Which importance score picks the best cubic operators

Example 1: formyl chloride with the three bonds at C each 8° out of plane, in 6-31G

Formyl chloride (CHClO, SMILES O=CCl), with the three bonds at C each 8° out of plane. Its nuclei are fixed at these points, in Å:
O −0.025 −0.337 −1.543
C 0.087 0.433 −0.656
Cl −0.007 −0.082 1
H −0.205 1.488 −0.719
We keep 18 electrons in 26 localized RHF/6-31G orbitals, and freeze 14 core electrons. Filled in Hartree–Fock: 1 = sp(O), 2 = p(O), 3 = σ(O–C), 4 = π(O–C), 5 = σ(C–Cl), 6 = σ(C–H), 7 = s(Cl), 8 = p(Cl), 9 = p′(Cl). Empty: 10 = σ*(O–C), 11 = π*(O–C), 12 = σ*(C–Cl), 13 = σ*(C–H). Outer (empty, and beyond the valence shells): 14–17 = s, px, py, pz on O; 18–21 = s, px, py, pz on C; 22–25 = s, px, py, pz on Cl; 26 = s on H.

H is the Hamiltonian in these orbitals, defined by its integrals rounded to doubles, and E₀ is its lowest singlet energy, in this finite basis and not the continuum. Energies are in millihartree, measured from the Hartree–Fock energy, rounded to −572.68104 hartree. Hartree–Fock means the solution that our iterations reach, which need not be the lowest. Bounds are proved, rounding errors included, and other numbers are only computed. The bounds are rounded outwards, and the windows between them come from the printed numbers. A solve can stop short of its optimum, usually by under 0.1 millihartree, so two solves of the same program can differ slightly.

A lower bound L comes from a semidefinite program that writes H − L as a sum of squares, plus terms that vanish at this electron number and spin. The P, Q and G conditions supply the squares O†O in which O is a sum of terms a_p a_q (P), of terms a†_p a†_q (Q), or of terms a†_p a_q and a constant (G). The T2′ condition supplies (C + u)†(C + u) + (C + v)(C + v)†, whose three-body parts cancel. Here C is a sum of cubic terms a†_p a_q a_r, and u and v are sums of single annihilators. We use the doublet part of T2′, in which C has spin ½ and is a sum of terms E_pq a_r, where E_pq = a†_p↑ a_q↑ + a†_p↓ a_q↓. The dual program minimizes the energy over one- and two-electron density matrices that give the vanishing terms a zero mean and no allowed square a negative one. No real state need have these relaxed density matrices. A square's mean is a quadratic form in its coefficients, so each condition says that this form's matrix has no negative eigenvalue. To write it, we normal-order the terms with respect to Hartree–Fock, and count distinct products of spin-orbital operators as orthonormal.

An upper bound comes from a trial state, for which we try two or more choices of orbitals and starting point, suggested by a rough solve with T2′, and keep the most promising. Apart from the bound, we compute the state's second-order perturbation correction, from a random sample of its terms if there are too many to sum.

A selected-CI trial state of about 500,000 determinants in localized orbitals gives E₀ ≤ −277.9, and second-order perturbation theory would lower its energy by 4.2. P, Q and G give E₀ ≥ −360.5, so the window between the bounds is 82.6 wide.

The whole T2′ matrix has rows for 26³ = 17576 index triples pqr. It gives E₀ ≥ −284.8, a window of 6.9. We now start from no triples, and add them in batches. In each round every score below proposes the remaining triples that it ranks highest, we solve with each proposal, and we keep the one that gains most. The batches' sizes are drawn at random, first as 2% to 4% of all triples and then as 45% to 90% of those that we have, and rounded to one figure. We stop once we have 97% of the whole matrix's gain, or when the next batch, before rounding, would take us past 70% of its triples. The triples pqr and prq go together, with the larger of their scores. We work out the scores with energies in hartree, and add 10⁻⁷ d_p d_q d_r to break ties. Here d_p is how far the trial state's occupation of p lies from Hartree–Fock's, and Γ_ps,qr = Σ_στ ⟨a†_pσ a†_sτ a_rτ a_qσ⟩ is the two-electron density matrix.
- least change: the least of d_p, d_q and d_r.
- exchange: the exchange integral (pq|qp) times d_r.
- integrals: the sum of (pq|sr)² over s ≠ r.
- relaxed Γ: the sum of Γ_ps,qr² over s in the present relaxed density matrices, for p and s different from q and r.
- discrepancy: the sum over s of the squared difference between the present relaxed Γ_ps,qr and the trial state's.
- eigenvectors: the squared coefficient of the triple in the ten lowest eigenvectors of the whole T2′ matrix at the present relaxed density matrices, each weighted by the size of its eigenvalue, and averaged over pqr and prq.

In order of the orbitals, d = 0.018, 0.034, 0.021, 0.081, 0.033, 0.029, 0.012, 0.020, 0.013, 0.024, 0.083, 0.049, 0.025, 0.007, 0.007, 0.010, 0.009, 0.003, 0.004, 0.004, 0.004, 0.007, 0.009, 0.009, 0.005, 0.002.

Before trying a change, we find the lowest and the fifth-lowest eigenvalue of the enlarged T2′ matrix at the present relaxed density matrices, in thousandths. A negative eigenvalue is a violation, and any above −0.05 is shown as 0. For each proposal we also give its two highest triples, and its commonest patterns. A pattern such as e†ff says that p is an empty valence orbital and q and r are filled, and o is outer.

Round 1, with a batch of at most 400 triples.
score | highest triples | patterns | lowest eigenvalue | fifth
least change | (11,11,11) (4,11,11) | f†fe 26%, e†fe 23%, f†ff 16% | −7.5 | −5.7
exchange | (3,11,3) (3,4,3) | f†ff 26%, f†fe 19%, o†fo 18% | −4.0 | −1.7
integrals | (1,11,1) (1,4,1) | f†fo 16%, f†ff 15%, f†fe 15% | −4.2 | −1.3
relaxed Γ | (11,4,4) (4,11,11) | e†ff 28%, o†ff 20%, f†ee 19% | −10.4 | −3.2
discrepancy | (2,8,2) (8,8,2) | f†ff 32%, e†ff 28%, f†fe 22% | −12.0 | −3.8
eigenvectors | (4,11,11) (4,11,4) | f†ff 33%, f†fe 28%, e†fe 16% | −10.0 | −6.1
Gains (here and below, from the unrounded bounds), largest first: relaxed Γ 5.2, discrepancy 4.0, eigenvectors 2.9, least change 2.2, integrals 1.5, exchange 0.62.
The best proposal makes 400 triples and gives E₀ ≥ −355.3, a window of 77.4.

Round 2, with a batch of at most 200 triples.
score | highest triples | patterns | lowest eigenvalue | fifth
least change | (11,11,11) (11,11,4) | f†fe 33%, f†ff 32%, e†fe 20% | −7.6 | −5.2
exchange | (3,11,3) (3,4,3) | f†ff 27%, f†fe 22%, o†eo 20% | −10.8 | −5.2
integrals | (1,11,1) (1,4,1) | f†ff 19%, f†fo 19%, f†fe 18% | −6.6 | −3.7
relaxed Γ | (12,9,9) (20,9,8) | e†ff 29%, f†eo 27%, o†ff 23% | −6.4 | −2.8
discrepancy | (2,8,2) (8,8,2) | f†ff 50%, f†fe 37% | −8.7 | −4.3
eigenvectors | (4,11,4) (11,11,4) | f†ff 46%, f†fe 28%, e†fe 13% | −11.5 | −7.4
Gains, largest first: eigenvectors 8.3, integrals 7.8, relaxed Γ 6.6, exchange 6.4, discrepancy 5.8, least change 4.1.
The best proposal makes 599 triples and gives E₀ ≥ −347.0, a window of 69.1.

Round 3, with a batch of at most 500 triples.
score | highest triples | patterns | lowest eigenvalue | fifth
least change | (12,11,11) (12,11,4) | f†fe 32%, e†fe 27%, f†ff 19% | −4.3 | −3.6
exchange | (1,11,1) (1,4,1) | o†fo 34%, o†eo 20%, f†ff 15% | −3.7 | −3.2
integrals | (1,11,1) (1,4,1) | f†fo 23%, o†fo 12%, o†eo 12% | −3.7 | −3.1
relaxed Γ | (12,9,9) (9,12,12) | f†eo 37%, o†ff 27%, e†ff 18% | −7.5 | −4.3
discrepancy | (2,8,2) (9,9,8) | f†eo 22%, e†ff 21%, o†ff 19% | −8.1 | −4.2
eigenvectors | (9,9,1) (1,5,1) | f†ff 31%, f†fe 29%, e†fe 16% | −5.9 | −4.3
Gains, largest first: relaxed Γ 15.6, discrepancy 11.9, integrals 9.4, eigenvectors 7.7, exchange 6.8, least change 5.3.
The best proposal makes 1098 triples and gives E₀ ≥ −331.4, a window of 53.5.

Round 4, with a batch of at most 1000 triples.
score | highest triples | patterns | lowest eigenvalue | fifth
least change | (12,11,11) (12,11,4) | f†fe 37%, f†ff 30%, e†fe 20% | −6.2 | −4.6
exchange | (1,11,1) (1,4,1) | o†fo 26%, f†fo 15%, o†eo 13% | −5.7 | −3.8
integrals | (1,11,1) (1,4,1) | f†fo 20%, o†fo 18%, o†oo 12% | −5.3 | −3.8
relaxed Γ | (12,9,1) (22,7,2) | o†ff 32%, f†eo 25%, f†oo 22% | −4.5 | −3.5
discrepancy | (2,8,2) (7,11,7) | o†ff 28%, f†fe 16%, f†ff 12% | −5.8 | −4.4
eigenvectors | (7,7,6) (9,9,1) | f†ff 30%, f†fe 26%, e†fe 13% | −8.3 | −5.9
Gains, largest first: integrals 17.7, relaxed Γ 14.8, discrepancy 14.3, exchange 13.1, eigenvectors 13.0, least change 8.1.
The best proposal makes 2098 triples and gives E₀ ≥ −313.7, a window of 35.8.

Round 5, with a batch of at most 2000 triples.
score | highest triples | patterns | lowest eigenvalue | fifth
least change | (12,11,11) (12,11,4) | f†ff 29%, f†fe 26% | −5.4 | −4.2
exchange | (26,26,4) (23,23,11) | o†fo 16%, f†fo 11% | −4.7 | −3.3
integrals | (12,21,13) (21,13,12) | o†oo 14%, o†fo 14%, f†fo 11% | −4.6 | −3.0
relaxed Γ | (13,4,4) (2,20,11) | f†oo 31%, o†ff 30%, f†eo 25% | −4.8 | −3.3
discrepancy | (2,9,2) (8,11,9) | o†ff 30%, f†oo 27%, f†eo 17% | −4.9 | −3.6
eigenvectors | (7,7,6) (12,11,4) | f†ff 21%, f†fe 19%, e†fo 15% | −6.3 | −4.5
Gains, largest first: relaxed Γ 16.1, discrepancy 14.8, integrals 13.0, exchange 11.7, eigenvectors 10.3, least change 9.4.
The best proposal makes 4097 triples and gives E₀ ≥ −297.6, a window of 19.7.

Round 6, with a batch of at most 2000 triples.
score | highest triples | patterns | lowest eigenvalue | fifth
least change | (2,11,4) (11,12,2) | f†ff 28%, f†fe 24%, f†fo 13% | −4.8 | −3.3
exchange | (26,26,4) (23,23,11) | o†fo 18%, f†fo 14%, o†oo 10% | −4.0 | −2.5
integrals | (12,21,13) (21,13,12) | o†oo 17%, o†fo 15%, f†fo 12% | −4.1 | −2.4
relaxed Γ | (23,9,2) (15,9,2) | f†oo 20%, f†fo 15%, o†fe 13% | −3.2 | −2.3
discrepancy | (8,11,1) (8,11,3) | f†fo 21%, f†fe 18%, f†ff 14% | −4.7 | −3.0
eigenvectors | (7,7,6) (1,9,1) | f†ff 19%, f†fe 15%, e†fo 13% | −5.6 | −3.8
Gains, largest first: integrals 7.7, eigenvectors 7.3, relaxed Γ 6.7, exchange 6.6, discrepancy 6.2, least change 5.4.
The best proposal makes 6096 triples and gives E₀ ≥ −289.9, a window of 12.0.

Round 7, with a batch of at most 3000 triples.
score | highest triples | patterns | lowest eigenvalue | fifth
least change | (11,12,2) (4,12,2) | f†fo 20%, f†ff 17%, f†fe 13% | −2.7 | −1.5
exchange | (7,11,9) (9,11,7) | o†fo 20%, f†fo 17%, o†eo 11% | −2.6 | −1.3
integrals | (9,16,9) (22,24,18) | o†fo 19%, o†oo 16%, f†fo 14% | −2.2 | −1.3
relaxed Γ | (23,9,2) (9,23,15) | f†oo 24%, f†fo 18%, o†fe 11% | −2.4 | −1.4
discrepancy | (8,11,3) (8,11,1) | f†fo 21%, f†oo 19%, f†fe 12% | −2.5 | −1.6
eigenvectors | (4,12,5) (5,4,4) | o†fo 19%, e†fo 14%, f†fo 14% | −3.2 | −1.8
Gains, largest first: relaxed Γ 3.5, discrepancy 3.4, integrals 3.3, exchange 3.1, eigenvectors 3.1, least change 2.7.
The best proposal makes 9096 triples and gives E₀ ≥ −286.4, a window of 8.5.

So 52% of the triples gain 74.1 of the possible 75.7, or 98%.

Example 2: hydrazine with the three bonds at N2 each 24° out of plane, in 6-31G

The definitions and methods carry over from above, with every symbol now referring to this example.

Hydrazine (H₄N₂, SMILES NN, with its heavy atoms numbered from the left), with the three bonds at N2 each 24° out of plane. Its nuclei are fixed at these points, in Å:
N1 0.162 0.171 −0.668
N2 −0.327 −0.117 0.639
H3 1.182 0.175 −0.722
H4 −0.188 −0.548 −1.295
H5 −0.169 0.755 1.136
H6 0.332 −0.762 1.081
We keep 14 electrons in 24 localized RHF/6-31G orbitals, and freeze 4 core electrons. Filled in Hartree–Fock: 1 = sp(N1), 2 = σ(N1–N2), 3 = σ(N1–H3), 4 = σ(N1–H4), 5 = sp(N2), 6 = σ(N2–H5), 7 = σ(N2–H6). Empty: 8 = σ*(N1–N2), 9 = σ*(N1–H3), 10 = σ*(N1–H4), 11 = σ*(N2–H5), 12 = σ*(N2–H6). Outer (empty, and beyond the valence shells): 13–16 = s, px, py, pz on N1; 17–20 = s, px, py, pz on N2; 21 = s on H3; 22 = s on H4; 23 = s on H5; 24 = s on H6.

Energies are in millihartree, measured from the Hartree–Fock energy, rounded to −111.11198 hartree.

A selected-CI trial state of about 1 million determinants in localized orbitals gives E₀ ≤ −246.5, and second-order perturbation theory would lower its energy by 1.2. P, Q and G give E₀ ≥ −311.5, so the window between the bounds is 65.0 wide.

The whole T2′ matrix has rows for 24³ = 13824 index triples pqr. It gives E₀ ≥ −249.4, a window of 2.9. We now start from no triples, and add them in batches.
- median change: the median of d_p, d_q and d_r.
- occupied annihilators: how many of q and r are occupied in Hartree–Fock.
- random: a random number.

In order of the orbitals, d = 0.024, 0.039, 0.028, 0.028, 0.024, 0.028, 0.029, 0.038, 0.025, 0.024, 0.025, 0.026, 0.004, 0.005, 0.013, 0.005, 0.004, 0.013, 0.005, 0.004, 0.002, 0.002, 0.002, 0.002.

Round 1, with a batch of at most 300 triples.
score | highest triples | patterns | lowest eigenvalue | fifth
least change | (2,2,2) (2,8,2) | f†ff 42%, f†fe 27%, e†ff 13% | −2.6 | −1.4
median change | (2,2,2) (2,8,2) | f†ff 13%, f†fe 13%, e†fe 10% | −2.1 | −1.5
occupied annihilators | (2,2,2) (8,2,2) | f†ff 64%, e†ff 36% | −2.1 | 0
integrals | (2,8,8) (8,8,2) | f†ff 18%, f†fe 15%, f†fo 15% | −3.3 | −1.9
discrepancy | (8,7,5) (8,3,1) | e†ff 38%, f†ee 24%, f†ff 21% | −8.5 | −4.6
eigenvectors | (8,8,2) (5,5,5) | f†ff 34%, f†fe 31%, e†fe 21% | −4.6 | −3.0
random | (10,15,6) (1,14,12) | o†fo 13%, f†eo 11%, o†eo 11% | 0 | 0
Gains (here and below, from the unrounded bounds), largest first: discrepancy 3.3, eigenvectors 1.5, integrals 0.98, median change 0.22, least change 0.17, occupied annihilators 0.12, random 0.00.
The best proposal makes 300 triples and gives E₀ ≥ −308.2, a window of 61.7.

Round 2, with a batch of at most 200 triples.
score | highest triples | patterns | lowest eigenvalue | fifth
least change | (2,2,2) (2,8,2) | f†ff 54%, f†fe 29% | −6.3 | −2.5
median change | (2,2,2) (2,8,2) | f†fe 15%, e†fe 15%, f†fo 12% | −4.5 | −2.9
occupied annihilators | (2,2,2) (2,7,2) | f†ff 78%, e†ff 22% | −3.4 | −1.6
integrals | (8,8,2) (5,18,5) | f†fo 16%, e†fe 16%, f†fe 15% | −6.6 | −2.9
discrepancy | (10,4,1) (9,2,2) | o†ff 29%, f†eo 24%, e†ff 22% | −5.8 | −2.8
eigenvectors | (8,8,2) (2,8,2) | f†ff 38%, f†fe 28%, e†fe 20% | −7.4 | −3.9
random | (6,18,7) (20,22,22) | o†fo 20%, o†oo 16% | −1.7 | −0.4
Gains, largest first: integrals 5.6, discrepancy 5.1, eigenvectors 4.9, median change 3.5, least change 3.3, occupied annihilators 1.8, random 0.80.
The best proposal makes 500 triples and gives E₀ ≥ −302.6, a window of 56.1.

Round 3, with a batch of at most 400 triples.
score | highest triples | patterns | lowest eigenvalue | fifth
least change | (2,7,2) (7,2,2) | f†fe 34%, f†ff 22%, e†fe 20% | −4.0 | −2.3
median change | (2,7,2) (7,2,2) | f†fe 16%, f†fo 14%, f†ff 12% | −3.6 | −2.3
occupied annihilators | (2,7,2) (7,2,2) | f†ff 64%, e†ff 32% | −4.3 | −2.7
integrals | (3,13,3) (12,12,6) | o†fo 16%, f†fo 12%, f†eo 10% | −4.6 | −2.7
discrepancy | (2,20,8) (10,4,1) | o†ff 37%, f†eo 34%, e†ff 17% | −7.5 | −3.6
eigenvectors | (2,4,2) (2,7,2) | f†fe 42%, f†ff 29%, e†fe 20% | −4.4 | −3.9
random | (15,20,11) (24,21,4) | o†oo 16%, o†fo 13%, o†eo 11% | −1.4 | −0.7
Gains, largest first: discrepancy 10.7, integrals 10.2, occupied annihilators 5.3, median change 5.1, eigenvectors 5.1, least change 4.0, random 1.4.
The best proposal makes 899 triples and gives E₀ ≥ −292.0, a window of 45.5.

Round 4, with a batch of at most 500 triples.
score | highest triples | patterns | lowest eigenvalue | fifth
least change | (7,2,2) (2,8,7) | f†fe 32%, e†fe 27%, f†ff 16% | −2.9 | −2.0
median change | (7,2,2) (6,2,2) | f†fo 17%, f†fe 17%, f†ff 13% | −2.6 | −1.8
occupied annihilators | (7,2,2) (6,2,2) | f†ff 51%, o†ff 37%, e†ff 12% | −3.7 | −2.1
integrals | (3,13,3) (12,12,6) | o†fo 14%, o†oo 14%, f†fo 13% | −4.4 | −2.4
discrepancy | (11,7,4) (10,7,3) | o†ff 46%, f†eo 20% | −3.1 | −2.6
eigenvectors | (1,11,1) (1,6,5) | f†fe 34%, f†ff 31%, e†fe 17% | −4.4 | −3.5
random | (11,23,18) (13,19,1) | o†fo 16%, f†fo 13%, o†oo 10% | −1.9 | −0.8
Gains, largest first: discrepancy 14.2, integrals 13.6, occupied annihilators 7.4, eigenvectors 6.2, median change 5.4, least change 3.5, random 3.1.
The best proposal makes 1399 triples and gives E₀ ≥ −277.8, a window of 31.3.

Round 5, with a batch of at most 1000 triples.
score | highest triples | patterns | lowest eigenvalue | fifth
least change | (7,2,2) (2,8,7) | f†fe 36%, e†fe 28%, f†ff 20% | −4.2 | −2.7
median change | (7,2,2) (6,2,2) | f†fo 31%, f†fe 17%, f†ff 14% | −3.0 | −2.0
occupied annihilators | (7,2,2) (6,2,2) | f†fe 33%, e†fe 23%, f†ff 22% | −4.3 | −2.7
integrals | (3,13,3) (12,12,6) | o†oo 16%, o†fo 13%, f†fo 12% | −4.2 | −2.7
discrepancy | (20,7,3) (13,7,3) | f†oo 28%, o†ff 18%, f†eo 15% | −4.9 | −3.2
eigenvectors | (5,8,2) (2,5,5) | f†fe 21%, f†ff 14%, o†fo 13% | −5.5 | −4.2
random | (21,21,18) (19,15,12) | o†fo 17%, o†oo 16%, o†eo 15% | −1.7 | −1.0
Gains, largest first: integrals 13.3, eigenvectors 12.8, discrepancy 10.3, occupied annihilators 7.8, least change 6.0, median change 6.0, random 3.5.
The best proposal makes 2399 triples and gives E₀ ≥ −264.4, a window of 17.9.

Round 6, with a batch of at most 2000 triples.
score | highest triples | patterns | lowest eigenvalue | fifth
least change | (7,2,2) (7,8,2) | f†fe 18%, e†fe 13%, f†fo 12% | −4.3 | −2.9
median change | (7,2,2) (6,2,2) | f†fo 25%, f†fe 13%, o†fe 11% | −3.5 | −2.5
occupied annihilators | (7,2,2) (6,2,2) | f†fo 20%, f†fe 18%, e†fo 13% | −4.4 | −2.9
integrals | (2,1,1) (17,19,11) | o†oo 14%, o†fo 14%, f†fo 10% | −4.2 | −3.1
discrepancy | (20,7,3) (15,5,3) | f†oo 33%, f†eo 21% | −4.0 | −3.3
eigenvectors | (1,8,2) (5,8,2) | o†fo 16%, e†fo 13%, f†fe 13% | −4.6 | −3.4
random | (11,24,6) (24,14,6) | o†fo 19%, o†eo 14%, o†oo 13% | −1.7 | −1.2
Gains, largest first: discrepancy 9.8, integrals 8.9, occupied annihilators 8.8, eigenvectors 8.0, least change 7.0, median change 6.9, random 3.9.
The best proposal makes 4398 triples and gives E₀ ≥ −254.6, a window of 8.1.

Round 7, with a batch of at most 2000 triples.
score | highest triples | patterns | lowest eigenvalue | fifth
least change | (7,2,2) (2,7,7) | f†fo 15%, e†fo 13%, o†fe 12% | −1.1 | −0.8
median change | (7,2,2) (6,2,2) | f†fo 23%, e†fo 18%, o†fe 18% | −1.0 | −0.7
occupied annihilators | (7,2,2) (6,2,2) | f†fo 31%, e†fo 24%, o†fe 23% | −1.1 | −0.8
integrals | (17,19,11) (19,17,11) | o†fo 20%, o†oo 18%, o†eo 14% | −1.3 | −1.0
discrepancy | (2,17,9) (3,17,9) | o†fe 21%, f†fo 17%, f†oo 11% | −1.3 | −0.9
eigenvectors | (1,9,3) (15,9,9) | o†fo 28%, e†fo 20%, o†eo 17% | −1.6 | −1.1
random | (11,17,3) (11,24,19) | o†fo 18%, o†eo 17%, o†oo 16% | −0.7 | −0.5
Gains, largest first: integrals 3.6, eigenvectors 3.5, discrepancy 3.4, occupied annihilators 2.7, least change 2.5, median change 2.2, random 1.9.
The best proposal makes 6397 triples and gives E₀ ≥ −251.1, a window of 4.6.

So 46% of the triples gain 60.4 of the possible 62.1, or 97%.